Magnetization steps of spins 3/2 on a 9-site fragment of the face-centred cubic lattice

All 9 sites have spin s = 3/2. H = Σ J Sᵢ·Sⱼ over 16 bonds:
J = 1 on 1–2, 1–3, 1–5, 2–3, 2–5, 2–6, 3–5, 3–6, 4–7, 4–8, 5–7, 5–8, 5–9, 7–8, 7–9, 8–9
Bound the lowest energy E(S) of each total spin. With M the total Sᶻ, which M are provably the ground state's in H − hM?

Bounds on E(S) are rounded outwards (lower ones down, upper ones up), and the largest ε is rounded up. Gaps, steps and percentages come from the printed numbers.

The polarized state has E(27/2) = 16×2.25 = 36. A magnon Σ uᵢS⁻ᵢ lowers this by ε if εuᵢ = Σⱼ J sⱼ(uᵢ − uⱼ). Here Σⱼ J sⱼ is 4.5 on {1,9}, 6 on {2,3,7,8}, 3 on {4,6} and 9 on {5}, which leads to ε(ε − 15/2)²(ε³ − 12ε² + (153/4)ε − 27)(ε³ − 21ε² + (531/4)ε − 243) = 0. The largest ε is the top root of ε³ − 21ε² + (531/4)ε − 243, just under 10.7662. With each spin split into 2s spins 1/2, magnons are bosons whose hard cores and SᶻSᶻ repulsion (J > 0) only raise the energy, so E(27/2 − k) ≥ 36 − 10.7662k, and ε is the saturation field.

For S = 21/2, split H − 6M into solvable pieces, whose minima add up to a lower bound. S(A) sums the spins on the sites A, and a ⊗ b → c gives the sizes of two spins and of their sum. M′ is a piece's own M:
  S₂·S₆ − 3M′ is least at 3/2 ⊗ 3/2 → 2: −0.75 − 3×2 = −6.75; likewise S₃·S₆, S₄·S₇ and S₄·S₈
  0.5 S(1,2,3,5)² − 3M′ is least at spin 2: 0.5×6 − 3×2 = −3; likewise S(5,7,8,9)²
The pieces' fields total 3 on 1, 9; 2×3 = 6 on 2…8. The field missing on single spins costs at most 2×3×(3/2) = 9. Subtract the squares' s(s+1) terms, 15. The sum is −4×6.75 − 2×3 − 9 − 15 = −57, so at M = S, E(S) ≥ −57 + 6S.

A moment bound minimizes ⟨H⟩ requiring only ⟨O†O⟩ ≥ 0 for spin polynomials O of a given degree (at degree 3, scalars and vectors on connected sites), and that S² acts as S(S+1) in the moments used. From degree 2 it also uses two facts about a sector's lowest state: ⟨[H, Sᵢ·Sⱼ×Sₖ]⟩ = 0, and ⟨[O, [H, O]]⟩ ≥ 0 for O = Σ c Sᵢ·Sⱼ. At S = 21/2 the sizes are 13 (<0.1 s), 181 (0.1 s) and 725 (0.8 s) moments. Certified bounds on E(S), with the pieces retuned for each S:
S | multiplets | magnons ≥ | pieces ≥ | degree 1 ≥ | degree 2 ≥ | degree 3 ≥ | trial ≤
25/2 | 8 | 25.233 | 24.500 | 10.899 | 25.221 | 25.233 | 25.234
23/2 | 36 | 14.467 | 14.500 | 4.314 | 15.545 | 15.570 | 15.571
21/2 | 120 | 3.701 | 6.214 | −1.608 | 7.054 | 7.080 | 7.081
19/2 | 321 | −7.065 | 0.000 | −6.930 | 1.351 | 1.606 | 1.647
17/2 | 720 | −17.831 | −6.000 | −11.681 | −3.712 | −3.488 | −3.431
15/2 | 1392 | −28.598 | −12.000 | −15.877 | −8.203 | −7.949 | −7.841
13/2 | 2352 | −39.364 | −16.000 | −19.532 | −12.139 | −11.871 | −11.797
11/2 | 3501 | −50.130 | −20.000 | −22.655 | −15.537 | −15.264 | −15.169
9/2 | 4600 | −60.896 | −24.000 | −25.255 | −18.405 | −18.138 | −18.066
7/2 | 5300 | −71.662 | −26.000 | −27.341 | −20.753 | −20.507 | −20.433
5/2 | 5256 | −82.429 | −27.000 | −28.920 | −22.581 | −22.383 | −22.328
3/2 | 4269 | −93.195 | −27.000 | −30.001 | −23.855 | −23.766 | −23.749
1/2 | 2400 | −103.961 | −27.000 | −29.865 | −23.910 | −23.740 | −23.656

Relative to the spectrum's width, about 36 + 23.749 = 59.749, the worst gaps to the trial energies are 134% for magnons (at S = 1/2), 9.9% for pieces (at S = 9/2), 24% for degree 1 (at S = 25/2), 0.62% for degree 2 (at S = 11/2) and 0.18% for degree 3 (at S = 15/2).

M = S is lowest wherever its trial energy − hS is below the lower bound − hS′ of every other spin S′. That proves these steps below saturation:
  M = 3/2 between h = 0 and −22.383 + 23.749 = 1.366
  M = 5/2 between h = −22.328 + 23.766 = 1.438 and −20.507 + 22.328 = 1.821
  M = 7/2 between h = −20.433 + 22.383 = 1.95 and −18.138 + 20.433 = 2.295
  M = 9/2 between h = −18.066 + 20.507 = 2.441 and −15.264 + 18.066 = 2.802
  M = 11/2 between h = −15.169 + 18.138 = 2.969 and −11.871 + 15.169 = 3.298
  M = 13/2 between h = −11.797 + 15.264 = 3.467 and −7.949 + 11.797 = 3.848
  M = 15/2 between h = −7.841 + 11.871 = 4.03 and −3.488 + 7.841 = 4.353
  M = 17/2 between h = −3.431 + 7.949 = 4.518 and 1.606 + 3.431 = 5.037
  M = 19/2 between h = 1.647 + 3.488 = 5.135 and 7.08 − 1.647 = 5.433
  M = 21/2 between h = 7.081 − 1.606 = 5.475 and 15.57 − 7.081 = 8.489
  M = 23/2 between h = 15.571 − 7.08 = 8.491 and 25.233 − 15.571 = 9.662
  M = 25/2 between h = 25.234 − 15.57 = 9.664 and 36 − 25.234 = 10.766
The widest of these, at 7/9 of the full M, spans 28% of the saturation field. With the upper and lower bounds swapped, the same test shows that S = 1/2 is never lowest at any h ≥ 0.